Temple and Schur bounds for Cu₄ as a triangle with a dangling site

All 4 sites are Cu²⁺ (s = 1/2). H = Σ J Sᵢ·Sⱼ over 4 bonds (model values, cm⁻¹):
J = 100 on 1–3, 2–3
J = 60 on 1–2
J = 8 on 3–4
Bound E(S), the lowest energy of total spin S, and find the ground state's spin.

Bounds are rounded outwards (lower ones down, upper ones up), and the squared elements w and the terms of Schur's sum are rounded up. Errors and differences come from the printed numbers.

With S(…) summing spins, H is H₀ = 60 S₁·S₂ + 100 S(1,2)·S₃ plus V = 8 S₃·S₄. If S(1,2) and S(1,2,3) have spins a and b, H₀ has Kambe's levels ε = −20 a(a+1) + 50 b(b+1) − 82.5. Also 8 S₃·S₄ ≥ −8×(1/2)×(1/2 + 1) = −6.

By Weyl, a sector's nth level is at least its nth ε − 6; ρ is this bound for n = 2. Its first Kambe state has ⟨H⟩ = η ≥ E, where each bond of V adds J × projection factors × the dot product of the groups it joins. V's squared elements w to other states follow from 6j symbols, and only nonzero ones are listed. Temple gives E ≥ η − Σw/(ρ − η) if η < ρ. The Schur complement gives E ≥ L if L < ρ and Σ w/(ε − 6 − L) ≤ η − L.

S = 1, 3 multiplets: (a, b) = (1, 1/2) at ε = −85, (0, 1/2) at −45, (1, 3/2) at 65.
  η = −85 + 8×(−1/3)×(1/4) = −257/3, between −85.66667 and −85.66666, and ρ = −51.
  To (1, 3/2) at 65: w = 8²×2/9 < 14.23
  Temple: E ≥ −85.66667 − 14.23/34.66666 ≥ −86.0772.
  Schur: L = −85.765 works, as 14.23/144.765 ≤ 0.0983 ≤ 0.09833.

S = 0, 2 multiplets: (a, b) = (1, 1/2) at ε = −85, (0, 1/2) at −45.
  η = −85 + 8×(−1/3)×(−3/4) = −83, and ρ = −51.
  Every w vanishes, so E = η.

Diagonalization certifies −85.76314 ≤ E(1) ≤ −85.76313. Errors from that upper end, relative to η − E ≈ −85.66666 + 85.76313 = 0.09647, with Schur and Ritz keeping the lowest Kambe states exactly:
  Weyl: ≥ −91 (5428%)
  Temple: ≥ −86.0772 (326%)
  1 to 2 states: ≥ −85.765 (1.9%), ≤ −85.66666 (100%)

For other spins Weyl gives E(2) ≥ 59 from (1, 3/2). So S = 1 is lowest, by between −83 + 85.76313 = 2.76313 and −83 + 85.76314 = 2.76314 cm⁻¹.